Which occupied and virtual blocks of T1 and T2 matter: 10 electrons in 8 orbitals of the singlet [N]C(=O)NN with its C–O bond stretched to 1.75 Å

The singlet CH₃N₃O (SMILES [N]C(=O)NN, with its heavy atoms numbered from the left), with its C–O bond stretched from 1.33 to 1.75 Å. Its heavy atoms lie in the xy plane. Bond lengths in Å: N1–C 1.25. We keep 10 electrons in 8 localized RHF/6-31G orbitals, and freeze the other 28. Filled in the mean field: 1 = s(O), 2 = σ(N1–C–O), 3 = p(O), 4 = pz(O), 5 = πz(N1–C). Empty: 6 = p(N1) + sp(C) + p(O), 7 = πz*(N1–C), 8 = σ*(C–O).

H = Σ h_pq E_pq + ½ Σ (pq|rs)(E_pq E_rs − δ_qr E_ps), where E_pq = a_p†a_q + b_p†b_q, and a and b annihilate up and down electrons. Our bounds are for this finite model, defined by these rounded integrals, with h_pq = h_qp, (pq|rs) = (qp|rs) = (rs|pq) and all others zero. Repulsion integrals under 15 were replaced by their mean field. All energies are in millihartree.
h11 = −5955, h22 = −4569, h33 = −5159, h44 = −5339, h55 = −3527, h66 = −3733, h77 = −3048, h88 = −4849, h12 = −340, h16 = −22, h18 = 192, h23 = −33, h26 = −202, h28 = 821, h36 = −524, h38 = −130, h45 = −54, h47 = −177, h57 = −79, h68 = 295
(11|11) = 804, (11|22) = 443, (11|33) = 702, (11|44) = 760, (11|55) = 264, (11|66) = 366, (11|77) = 262, (11|88) = 647, (22|22) = 519, (22|33) = 442, (22|44) = 438, (22|55) = 420, (22|66) = 480, (22|77) = 423, (22|88) = 502, (33|33) = 679, (33|44) = 657, (33|55) = 289, (33|66) = 386, (33|77) = 285, (33|88) = 585, (44|44) = 786, (44|55) = 270, (44|66) = 360, (44|77) = 268, (44|88) = 617, (55|55) = 549, (55|66) = 504, (55|77) = 473, (55|88) = 330, (66|66) = 583, (66|77) = 445, (66|88) = 410, (77|77) = 514, (77|88) = 355, (88|88) = 642
(12|12) = 38, (13|13) = 133, (14|14) = 153, (16|16) = 26, (18|18) = 108, (23|23) = 32, (24|24) = 16, (25|25) = 17, (26|26) = 108, (27|27) = 16, (28|28) = 140, (34|34) = 35, (36|36) = 70, (38|38) = 31, (48|48) = 31, (56|56) = 20, (57|57) = 133, (67|67) = 18, (68|68) = 46
(11|16) = −23, (11|18) = 26, (11|26) = 57, (11|28) = −195, (11|36) = 145, (11|38) = 29, (11|47) = 39, (11|68) = −53, (22|12) = 34, (22|18) = −61, (22|26) = 31, (22|68) = 16, (33|12) = 30, (33|18) = −17, (33|26) = 42, (33|28) = −147, (33|36) = 122, (33|38) = 23, (33|47) = 29, (33|68) = −37, (44|12) = 30, (44|26) = 54, (44|28) = −176, (44|36) = 126, (44|38) = 24, (44|47) = 40, (44|68) = −46, (55|16) = 23, (55|18) = −39, (55|23) = 24, (55|26) = −68, (55|28) = 68, (55|36) = −66, (55|57) = 79, (66|16) = 23, (66|18) = −41, (66|23) = 29, (66|26) = −77, (66|28) = 39, (66|36) = −52, (66|57) = 77, (66|68) = −16, (77|18) = −40, (77|28) = 90, (77|36) = −53, (77|38) = −15, (77|57) = −29, (77|68) = 42, (88|12) = 33, (88|18) = −39, (88|23) = −22, (88|26) = 76, (88|28) = −115, (88|36) = 77, (88|47) = 22, (88|57) = −36
(12|18) = −60, (12|28) = −16, (13|16) = 48, (13|23) = 23, (14|24) = 19, (16|18) = −21, (16|26) = −17, (16|57) = 15, (23|26) = −39, (23|57) = 34, (23|68) = −25, (24|48) = −19, (25|67) = −16, (26|36) = 35, (26|57) = −91, (26|68) = 43, (28|36) = −74, (28|38) = −21, (28|47) = −20, (28|57) = −22, (28|68) = 55, (36|57) = −19, (36|68) = −17, (57|68) = −49

We want the energy E of the lowest singlet to within 10, using only some blocks of the three-index conditions. A block takes each factor from one class of the mean field's orbitals: occupied (o), {1,2,3,4,5}; virtual (v), {6,7,8}. The variational 2-RDM (two-electron reduced density matrix) lower bound, or bootstrap, is a semidefinite program. Its unknowns are the one- and two-body moments (expectation values), and it minimizes ⟨H⟩ under conditions that the true state meets. The moments that it finds, the minimizer, need not be those of any state. They can be taken real, and averaged over spin rotations and the changes of orbitals' signs that leave H unchanged. We start with the sum rules ⟨N⟩ = 10, ⟨E_pq N⟩ = 10⟨E_pq⟩ and ⟨S²⟩ = 0, and with ⟨O†O⟩ ≥ 0 for every O that removes two electrons (the P condition), adds two (Q) or moves one (G). At each step we try further conditions, shortlist them, and from that list keep the cheapest that meets the target, or else the cheapest that gains at least three quarters as much as the best. A new block can be a matrix of its own, or share one with other blocks, which adds the entries between them. If it joins the last matrix that we kept, we count only the rise in cost.

For orbital 1, say, α1 = a1†a1, β1 = b1†b1, α1′ = 1 − α1, n1 = E11, m1 = 2 − n1, S1 is its spin, and d1 projects on double occupation. A configuration lists the number of electrons in each orbital. The upper bound comes from a truncated configuration-interaction (CI) trial state, here CISDT (up to three electrons moved from 22222000), at −27983.69. Its main configurations, with their weights rounded down, are 22222000 86.7%, 21122101 2.7%, 22122100 1.6%, 21221110 1.4%, 22220020 1.3%, 20222002 0.88%. We build several such states with the help of full CI, which is affordable here, and pick one with a small error. Full CI also guides the search, by showing how much is left to gain. Numbers are computed in floating point unless they are called proved. Proved bounds are rounded outwards. Unproved energies and gains can be off by 1 in their last digit, as we round them so that they add up. Working uses the printed numbers, an expectation value given without working uses the unrounded moments, and a 0 may be a small number rounded.

Step 1. P, Q and G give −28014.00, which leaves a gap of 30.31. We show a few of the moments, rounded, in units of 10⁻³. We mostly pick ones that differ a lot from the trial state's, or that a test below depends on.
moment | meaning | trial state | minimizer
n8 | electrons in σ*(C–O) | 76 | 141
m2m5 | holes in σ(N1–C–O) times holes in πz(N1–C) | 18 | 80
m5n7 | holes in πz(N1–C) times electrons in πz*(N1–C) | 84 | 150
m5n8 | holes in πz(N1–C) times electrons in σ*(C–O) | 5 | 95
n7n8 | electrons in πz*(N1–C) times electrons in σ*(C–O) | 7 | 85
E75² | a pair from πz(N1–C) to πz*(N1–C) | −221 | −297
E62E75 | electrons from σ(N1–C–O) to orbital 6 and from πz(N1–C) to πz*(N1–C) | 220 | 305
Against the trial state, the minimizer changes the terms of H that move no electrons by +52.2. Among the others, it saves most on moving two electrons from σ(N1–C–O) and πz(N1–C) to orbital 6 and πz*(N1–C) (−15.4), then a pair from πz(N1–C) to πz*(N1–C) (−10.1), then a pair from σ(N1–C–O) to σ*(C–O) (−9.4).
With K = n6 + n7 + n8 electrons excited, ⟨K(K − 1)⟩/⟨K⟩ would be 1 for double excitations alone. It is 0.93 in the trial state and 2.07 in the minimizer, whose excitations come in larger bunches.

To find the numbered tests, we scan thousands of simple three-index inequalities at the minimizer, and pick a few that it breaks, favouring short ones with a large estimated gain.

Erdahl's T2 condition is ⟨O†O + OO†⟩ ≥ 0 for any sum O of products of a creator followed by two annihilators. The three-body terms cancel.
(1) This tests the amplitude for moving two electrons from σ(N1–C–O) and pz(O) to πz*(N1–C) and σ*(C–O) with the T2 operators u = a2†a5a7, v = b7†b6a7 and w = a8†a4a5, writing (u,v) for ⟨u†v + vu†⟩.
(u,u) = ⟨α2′α5α7 + α2α5′α7′⟩ = ⟨½ m5 − ¼ m2m5 + ¼ m2n7 − ¼ m5n7 − ⅓ S2·S5 − ⅓ S2·S7 + ⅓ S5·S7⟩ = ½(99) − ¼(80) + ¼(69) − ¼(150) − ⅓(5) − ⅓(9) + ⅓(−25) = −3.75, which is already impossible
(v,v) = ⟨β6α7β7′ + β6′α7′β7⟩ = ⟨½ n7 − d7 − ⅔ S6·S7⟩ = ½(96) − 26 − ⅔(−2) ≈ 23.3
(w,w) = ⟨α4α5α8′ + α4′α5′α8⟩ = ⟨1 − ½ m4 − ½ m5 − ½ n8 + ¼ m4m5 + ¼ m4n8 + ¼ m5n8 + ⅓ S4·S5 − ⅓ S4·S8 − ⅓ S5·S8⟩ = 1000 − ½(36) − ½(99) − ½(141) + ¼(33) + ¼(55) + ¼(95) + ⅓(7) − ⅓(−1) − ⅓(−8) ≈ 913
(u,v) = ⟨a5†b7†b6a2⟩ = ⟨⅓ E52E76 + ⅙ E72E56⟩ = ⅓(26) + ⅙(9) ≈ 10.2
(u,w) = ⟨−a7†a8†a4a2⟩ = ⟨−⅙ E72E84 + ⅙ E82E74⟩ = −⅙(−95) + ⅙(228) ≈ 54
(v,w) = 0
For O = 15u − 5v − w, (O,O) = 225(−3.75) + 25(23.3) + 913 − 150(10.2) − 30(54) + 10(0) ≈ −2498, which is impossible. The trial state gives 688.

(2) This tests the amplitude for moving two electrons from σ(N1–C–O) and orbital 6 to πz(N1–C) and πz*(N1–C) with the T2 operators u = E25a7, v = E27a5 and w = E76a7.
(u,u) = ⟨m5 − ½ m2m5 + ½ m2n7 − ½ m5n7 − 2 S2·S5⟩ = 99 − ½(80) + ½(69) − ½(150) − 2(5) = 8.5
(v,v) = ⟨m5 − ½ m2m5 + ½ m2n7 − ½ m5n7 − 2 S2·S7⟩ = 99 − ½(80) + ½(69) − ½(150) − 2(9) = 0.5
(w,w) = ⟨n7 − d7 − 2 S6·S7⟩ = 96 − 26 − 2(−2) = 74
(u,v) = ⟨−½ m5 + ¼ m2m5 − ¼ m2n7 + ¼ m5n7 + S2·S5 + S2·S7 − S5·S7⟩ = −½(99) + ¼(80) − ¼(69) + ¼(150) + 5 + 9 − (−25) = 29.75
(u,w) = ⟨E52E76⟩ = 26
(v,w) = ⟨−½ E52E76⟩ = −½(26) = −13
For O = 2u − 2v − w, (O,O) = 4(8.5) + 4(0.5) + 74 − 8(29.75) − 4(26) + 4(−13) = −284, which is impossible. The trial state gives 52.

T1 is like T2, but for products of three annihilators.
A condition's cost is its number of Lagrange multipliers: one for an equation or inequality, and r(r + 1)/2 for each spin block with r rows, which makes 6304 for P, Q and G. Its least eigenvalue is that of its matrix at the current minimizer, in the moments' units, with a row for each distinct product of operators. Its gain is the rise in the bound when we add it and solve again.
condition | cost | least eigenvalue | gain
T1 on ooo | 875 | 872 | 0.00
T1 on oov | 3315 | −10 | 2.98
T1 on ovv | 1155 | −6.2 | 1.87
T1 on vvv | 37 | 870 | 0.00
T2 on o†oo | 9150 | −0.82 | 0.03
T2 on o†ov | 14175 | −14 | 2.09
T2 on o†vv | 1155 | 862 | 0.00
T2 on v†oo | 3315 | 866 | 0.00
T2 on v†ov | 5130 | −7.0 | 0.54
T2 on v†vv | 423 | 8.0 | 0.00
We keep T1 on oov, and the gap falls to 27.33.

Step 2.
moment | meaning | trial state | minimizer
m4 | holes in pz(O) | 7 | 47
n8 | electrons in σ*(C–O) | 76 | 134
m5n6 | holes in πz(N1–C) times electrons in orbital 6 | 25 | 85
m5n7 | holes in πz(N1–C) times electrons in πz*(N1–C) | 84 | 141
E62E75 | electrons from σ(N1–C–O) to orbital 6 and from πz(N1–C) to πz*(N1–C) | 220 | 301
⟨K(K − 1)⟩/⟨K⟩ is 2.00, against 0.93 in the trial state.

(3) This tests the amplitude for moving two electrons from σ(N1–C–O) and pz(O) to πz*(N1–C) and σ*(C–O) with the T2 operators u = a2†a5a7, v = b5†b2a7 and w = a8†a4a5.
(u,u) = ⟨α2′α5α7 + α2α5′α7′⟩ = ⟨½ m5 − ¼ m2m5 + ¼ m2n7 − ¼ m5n7 − ⅓ S2·S5 − ⅓ S2·S7 + ⅓ S5·S7⟩ = ½(92) − ¼(68) + ¼(61) − ¼(141) − ⅓(1) − ⅓(6) + ⅓(−26) = −2, which is already impossible
(v,v) = ⟨β2β5′α7 + β2′β5α7′⟩ = ⟨½ m2 − ¼ m2m5 − ¼ m2n7 + ¼ m5n7 − ⅓ S2·S5 − ⅓ S2·S7 + ⅓ S5·S7⟩ = ½(113) − ¼(68) − ¼(61) + ¼(141) − ⅓(1) − ⅓(6) + ⅓(−26) = 48.5
(w,w) = ⟨α4α5α8′ + α4′α5′α8⟩ = ⟨1 − ½ m4 − ½ m5 − ½ n8 + ¼ m4m5 + ¼ m4n8 + ¼ m5n8 + ⅓ S4·S5 − ⅓ S4·S8 − ⅓ S5·S8⟩ = 1000 − ½(47) − ½(92) − ½(134) + ¼(29) + ¼(63) + ¼(89) + ⅓(4) − ⅓(0) − ⅓(−4) ≈ 911
(u,v) = ⟨a5†b5†b2a2⟩ = ⟨½ E52²⟩ = ½(17) = 8.5
(u,w) = ⟨−a7†a8†a4a2⟩ = ⟨−⅙ E72E84 + ⅙ E82E74⟩ = −⅙(−94) + ⅙(215) = 51.5
(v,w) = 0
For O = 17u − 3v − w, (O,O) = 289(−2) + 9(48.5) + 911 − 102(8.5) − 34(51.5) + 6(0) = −1848.5, which is impossible. The trial state gives 773.

(4) This tests the amplitude for moving an electron from pz(O) to πz(N1–C) with the T1 operators u = a5b6a7, v = a4b6a7 and w = b2a4a5.
(u,u) = ⟨α5β6α7 + α5′β6′α7′⟩ = ⟨½ m5 − ¼ m5n6 − ¼ m5n7 + ¼ n6n7 − ⅓ S5·S6 + ⅓ S5·S7 − ⅓ S6·S7⟩ = −4, which is already impossible
(v,v) = ⟨α4β6α7 + α4′β6′α7′⟩ = ⟨½ m4 − ¼ m4n6 − ¼ m4n7 + ¼ n6n7 − ⅓ S4·S6 + ⅓ S4·S7 − ⅓ S6·S7⟩ = 23
(w,w) = ⟨β2α4α5 + β2′α4′α5′⟩ = ⟨1 − ½ m2 − ½ m4 − ½ m5 + ¼ m2m4 + ¼ m2m5 + ¼ m4m5 − ⅓ S2·S4 − ⅓ S2·S5 + ⅓ S4·S5⟩ = 907
(u,v) = ⟨−a5†a4 + a5†a4β6 + a5†a4α7⟩ = ⟨−½ E54 + ⅓ E54n6 + ⅙ E54n7 + ⅙ E64E56 − ⅙ E74E57⟩ = −5
(u,w) = ⟨a7†b6†b2a4⟩ = ⟨⅓ E62E74 + ⅙ E72E64⟩ = −19
(v,w) = ⟨−a7†b6†b2a5⟩ = ⟨−⅓ E62E75 − ⅙ E72E65⟩ = −81
For O = 20u + 6v + w, (O,O) = 400(−4) + 36(23) + 907 + 240(−5) + 40(−19) + 12(−81) = −2797, which is impossible. The trial state gives 447.

From here on we list a block on its own only if its least eigenvalue is negative, and among the six lowest for single blocks. We try only a few shared matrices: up to five that add a block to the last matrix that we kept and, from step 3, up to two that pair new blocks of the other type, T1 or T2. Where there are more to choose from, we compare their least eigenvalues, and favour low ones. We solve with 12 conditions, and list 7.
condition | cost | least eigenvalue | gain
T1 on ovv | 1155 | −7.6 | 0.82
T2 on o†oo | 9150 | −0.09 | 0.01
T2 on o†ov | 14175 | −10 | 1.15
T2 on v†ov | 5130 | −0.89 | 0.02
T1 on oov and ooo in one matrix | 4175 | −3.9 | 0.72
T1 on oov and ovv in one matrix | 4980 | −13 | 3.53
T1 on oov and vvv in one matrix | 667 | −6.7 | 0.75
We keep T1 on oov and ovv in one matrix, and the gap falls to 23.80.

Step 3.
moment | meaning | trial state | minimizer
n8 | electrons in σ*(C–O) | 76 | 133
m4m5 | holes in pz(O) times holes in πz(N1–C) | 0 | 40
m5n8 | holes in πz(N1–C) times electrons in σ*(C–O) | 5 | 87
E75² | a pair from πz(N1–C) to πz*(N1–C) | −221 | −277
E62E75 | electrons from σ(N1–C–O) to orbital 6 and from πz(N1–C) to πz*(N1–C) | 220 | 292
⟨K(K − 1)⟩/⟨K⟩ is 1.90, against 0.93 in the trial state.

(5) This tests the amplitude for moving a pair from πz(N1–C) to πz*(N1–C) with the T2 operators u = b4†a5a7, v = b5†a4a7 and w = b7†a4a5.
(u,u) = ⟨β4′α5α7 + β4α5′α7′⟩ = ⟨½ m5 − ¼ m4m5 + ¼ m4n7 − ¼ m5n7 + ⅓ S4·S5 + ⅓ S4·S7 + ⅓ S5·S7⟩ = −1, which is already impossible
(v,v) = ⟨α4β5′α7 + α4′β5α7′⟩ = ⟨½ m4 − ¼ m4m5 − ¼ m4n7 + ¼ m5n7 + ⅓ S4·S5 + ⅓ S4·S7 + ⅓ S5·S7⟩ = 21
(w,w) = ⟨α4α5β7′ + α4′α5′β7⟩ = ⟨1 − ½ m4 − ½ m5 − ½ n7 + ¼ m4m5 + ¼ m4n7 + ¼ m5n7 + ⅓ S4·S5 + ⅓ S4·S7 + ⅓ S5·S7⟩ = 923
(u,v) = ⟨−a5†b5†b4a4⟩ = ⟨−½ E54²⟩ = 2
(u,w) = ⟨a7†b7†b4a4⟩ = ⟨½ E74²⟩ = −2
(v,w) = ⟨−a7†b7†b5a5⟩ = ⟨−½ E75²⟩ = 139
For O = 7u − 6v + w, (O,O) = 49(−1) + 36(21) + 923 − 84(2) + 14(−2) − 12(139) = −234, which is impossible. The trial state gives 205.

We solve with 12 conditions, and list 6.
condition | cost | least eigenvalue | gain
T2 on o†oo | 9150 | −0.59 | 0.02
T2 on o†ov | 14175 | −2.0 | 0.23
T1 on oov, ovv and ooo in one matrix | 6125 | −12 | 3.50
T1 on oov, ovv and vvv in one matrix | 1042 | −6.4 | 1.43
T2 on o†vv and v†ov in one matrix | 11010 | −14 | 1.27
T2 on o†ov and v†oo in one matrix | 30990 | −9.4 | 1.98
We keep T1 on oov, ovv and ooo in one matrix, and the gap falls to 20.30.

Step 4.
moment | meaning | trial state | minimizer
m4 | holes in pz(O) | 7 | 38
n8 | electrons in σ*(C–O) | 76 | 130
m5n8 | holes in πz(N1–C) times electrons in σ*(C–O) | 5 | 69
E75² | a pair from πz(N1–C) to πz*(N1–C) | −221 | −287
E62E75 | electrons from σ(N1–C–O) to orbital 6 and from πz(N1–C) to πz*(N1–C) | 220 | 264
Against the trial state, the minimizer changes the terms of H that move no electrons by +45.1. Among the others, it saves most on moving a pair from πz(N1–C) to πz*(N1–C) (−8.7), then two electrons from σ(N1–C–O) and πz(N1–C) to orbital 6 and πz*(N1–C) (−7.9), then an electron from orbital 6 to σ*(C–O) (−7.0).
⟨K(K − 1)⟩/⟨K⟩ is 1.63, against 0.93 in the trial state.

We solve with 10 conditions, and list 6.
condition | cost | least eigenvalue | gain
T2 on o†oo | 9150 | −0.26 | 0.01
T2 on o†ov | 14175 | −1.6 | 0.11
T2 on v†ov | 5130 | −1.1 | 0.02
T1 on oov, ovv, ooo and vvv in one matrix | 1372 | −5.1 | 1.05
T2 on o†ov and v†oo in one matrix | 30990 | −4.8 | 0.75
T2 on o†vv and v†ov in one matrix | 11010 | −4.7 | 0.35
We keep T1 on oov, ovv, ooo and vvv in one matrix, and the gap falls to 19.25.

Step 5.
moment | meaning | trial state | minimizer
m4 | holes in pz(O) | 7 | 37
n8 | electrons in σ*(C–O) | 76 | 129
m5n8 | holes in πz(N1–C) times electrons in σ*(C–O) | 5 | 64
E75² | a pair from πz(N1–C) to πz*(N1–C) | −221 | −286
E62E75 | electrons from σ(N1–C–O) to orbital 6 and from πz(N1–C) to πz*(N1–C) | 220 | 262
⟨K(K − 1)⟩/⟨K⟩ is 1.60, against 0.93 in the trial state.

We solve with 8 conditions, and list 5.
condition | cost | least eigenvalue | gain
T2 on o†oo | 9150 | −0.38 | 0.02
T2 on o†ov | 14175 | −1.0 | 0.07
T2 on v†ov | 5130 | −0.61 | 0.01
T2 on o†ov and v†oo in one matrix | 30990 | −3.7 | 0.46
T2 on o†vv and v†ov in one matrix | 11010 | −2.9 | 0.13
We keep T2 on o†ov and v†oo in one matrix, and the gap falls to 18.79.

Step 6.
moment | meaning | trial state | minimizer
m4 | holes in pz(O) | 7 | 35
m5 | holes in πz(N1–C) | 58 | 94
n8 | electrons in σ*(C–O) | 76 | 129
E75² | a pair from πz(N1–C) to πz*(N1–C) | −221 | −284
E62E75 | electrons from σ(N1–C–O) to orbital 6 and from πz(N1–C) to πz*(N1–C) | 220 | 260
⟨K(K − 1)⟩/⟨K⟩ is 1.52, against 0.93 in the trial state.

We solve with 8 conditions, and list 4.
condition | cost | least eigenvalue | gain
T2 on o†ov, v†oo and o†oo in one matrix | 42525 | −2.8 | 0.93
T2 on o†ov, v†oo and o†vv in one matrix | 12855 | −1.4 | 0.22
T2 on o†ov, v†oo and v†ov in one matrix | 30105 | −4.9 | 1.31
T2 on o†ov, v†oo and v†vv in one matrix | 7443 | −3.7 | 1.62
We keep T2 on o†ov, v†oo and v†vv in one matrix, and the gap falls to 17.17.

Step 7. The unit is now 10⁻⁴.
moment | meaning | trial state | minimizer
m4 | holes in pz(O) | 67 | 318
m5 | holes in πz(N1–C) | 575 | 912
n8 | electrons in σ*(C–O) | 761 | 1265
E82 | an electron from σ(N1–C–O) to σ*(C–O) | −1017 | −1178
E75² | a pair from πz(N1–C) to πz*(N1–C) | −2214 | −2832
Against the trial state, the minimizer changes the terms of H that move no electrons by +44.6. Among the others, it saves most on moving a pair from πz(N1–C) to πz*(N1–C) (−8.2), then an electron from σ(N1–C–O) to σ*(C–O) (−8.0), then two electrons from σ(N1–C–O) and πz(N1–C) to orbital 6 and πz*(N1–C) (−6.3).
⟨K(K − 1)⟩/⟨K⟩ is 1.34, against 0.93 in the trial state.

We solve with 6 conditions, and list 3.
condition | cost | least eigenvalue | gain
T2 on o†ov, v†oo, v†vv and o†oo in one matrix | 46350 | −30 | 2.60
T2 on o†ov, v†oo, v†vv and o†vv in one matrix | 14205 | −18 | 0.50
T2 on o†ov, v†oo, v†vv and v†ov in one matrix | 32940 | −57 | 2.23
We keep T2 on o†ov, v†oo, v†vv and v†ov in one matrix, and the gap falls to 14.94.

We stop here, at our limit of seven steps.

T2′ extends T2 by letting each of its two squares add its own single annihilators, on any of the same orbitals, to O.
These seven additions cost 87165, and fall short of the target. Leaving out each matrix in turn would lose 0.30 and 4.31. For comparison, P, Q and G would leave 19.25 with all of T1 at a cost of 15792, or 7.71 with all of T2′ at a cost of 164856.

For the conditions that we kept, the Lagrange multipliers write H as a constant plus terms with nonnegative expectation values (a sum-of-squares certificate, too long to print). Rounding them and the trial state, checking in exact arithmetic and rounding the result outwards proves −27998.63 ≤ E ≤ −27983.68.
Evaluating the certificate in the trial state shows where the remaining gap is, rounded so as to add up: 0.43 in P, 1.32 in Q, 8.55 in G, 0.68 in T1 on oov, ovv, ooo and vvv in one matrix and 3.96 in T2 on o†ov, v†oo, v†vv and v†ov in one matrix. Full CI gives −27989.30, so 5.61 of the gap is the trial state's own error.